The monomer–dimer gas on the stacked triangular lattice with two types of bond

The infinite stacked triangular lattice has a site at each integer (r₁,r₂,r₃). Sites that differ by (1,0,0), (0,1,0) or (0,0,1) share a bond of type 1, and those that differ by (1,−1,0) share a bond of type 2. Dimers cover bonds, no two sharing a site, with activity 2z on type 1 and z on type 2, where z = 2. Bound the pressure p = lim (ln Z)/N per site.

Bounds are rounded outwards (lower ones down, upper ones up), and the gaps between them come from the printed numbers.

By Heilmann–Lieb the matching polynomial's roots are real, with squares x ≤ 4×13 = 52, as a path continues along bonds of total weight at most 13. So p is the mean of g(x) = ½ ln(1 + 2x), whose derivatives alternate in sign. By Godsil, ⟨xᵏ⟩ counts closed walks of length 2k on the tree of self-avoiding paths, each outward step weighted by its activity over z.

From any site, the paths of 1, 2, … steps weigh 14, 170, 2018, 23522, 272418, and the closed walks of 2, 4, … steps 14, 14² + 6×2×12 + 2×13 = 366, 14³ + 2×14×170 + 6×2×12² + 2×13² + 2018 = 11588, then 403334 and 14856444.
With two rings of 3 bonds per cell, of total weight 8, the mean first departs from that on the tree of all non-reversing paths at k = 3: 11636 − 6×8 = 11588.

For k = 0, 1, …, the moments mₖ = ⟨xᵏ⟩ begin 1, 14, 366, 11588, 403334, 14856444, 568235628, 22325972872. The means of (52 − x)xᵏ begin 38, 362, 7444, 199242, 6116924, 204299460.

A Gauss, Radau or Lobatto rule replaces the spectrum by a few weighted nodes with the same moments up to order K, fixing none, one or both ends of x's range as nodes. The others are the roots of a polynomial that is orthogonal under the weight which vanishes at those ends. The rule integrates a Hermite interpolant of g, whose remainder has one sign, so rules with a node at 0 give lower bounds and the others upper bounds.
K = 1: Lobatto gives (19/26) g(0) + (7/26) g(52), so p ≥ 0.626.
   Gauss gives g(14), so p ≤ 1.684.
K = 2: Radau gives (85/183) g(0) + (98/183) g(183/7), so p ≥ 1.064.
   Radau gives (722/807) g(181/19) + (85/807) g(52) ≈ 1.3413 + 0.2451, so p ≤ 1.587.
K = 3: Lobatto gives 0.3922 g(0) + 0.5600 g(3722/181) + 0.04778 g(52) ≈ 0 + 1.047 + 0.111, so p ≥ 1.158.
   Gauss, from the roots of 85x² − 3232x + 14138, gives 0.6794 g(5.043) + 0.3206 g(32.98) ≈ 0.8172 + 0.6739, so p ≤ 1.492.
K = 4: Radau, from the roots of 7069x² − 351367x + 3334625, gives 0.3007 g(0) + 0.4895 g(12.77) + 0.2098 g(36.93) ≈ 0 + 0.8025 + 0.4527, so p ≥ 1.255.
   Radau, from the roots of 37957x² − 1219117x + 4178117, gives 0.6073 g(3.901) + 0.3696 g(28.22) + 0.02309 g(52) ≈ 0.660 + 0.749 + 0.054, so p ≤ 1.463.
K = 5: Lobatto, from the roots of x² − 43.750x + 349.26, gives 0.2686 g(0) + 0.46309 g(10.506) + 0.2568 g(33.24) + 0.01149 g(52) ≈ 0 + 0.7158 + 0.5408 + 0.0267, so p ≥ 1.283.
   Gauss, from the roots of 1002741x³ − 61526698x² + 917327737x − 1943579558, gives 0.4946 g(2.531) + 0.35903 g(19.453) + 0.1464 g(39.38) ≈ 0.4456 + 0.6618 + 0.3205, so p ≤ 1.428.

Gaps are relative to the last row's midpoint, p ≈ 1.37.
K | p ≥ | p ≤ | gap/p
6 | 1.317 | 1.417 | 7.3%
7 | 1.328 | 1.401 | 5.3%
8 | 1.343 | 1.395 | 3.8%
9 | 1.348 | 1.387 | 2.8%
These rules and 9 exact moments took 1 s. The Mayer series begins 14 − 366 + 46352/3 − 806668 ≈ −791569, with growing terms. Over a range of z, K = 8 gives:
z | p ≥ | p ≤
1/2 | 0.8297 | 0.8373
1 | 1.078 | 1.102
2 | 1.343 | 1.395
4 | 1.618 | 1.710
8 | 1.898 | 2.039
20 | 2.272 | 2.486

The covered share of the sites is ρ = ⟨zx/(1 + zx)⟩. Its derivatives in x alternate too, and the rules without the top node are Padé approximants. These are the first few.
ρ ≤ 14z/(1 + 14z) ≤ 0.9656
ρ ≥ 98z/(7 + 183z) ≥ 0.5254
ρ ≤ (1190z + 14138z²)/(85 + 3232z + 14138z²) ≤ 0.9340
ρ ≥ (98966z + 2331884z²)/(7069 + 351367z + 3334625z²) ≥ 0.6780
K = 9 gives 0.789 ≤ ρ ≤ 0.872. The Bethe approximation, which ignores rings, gives p ≈ 1.3705, and that is not excluded by the bounds.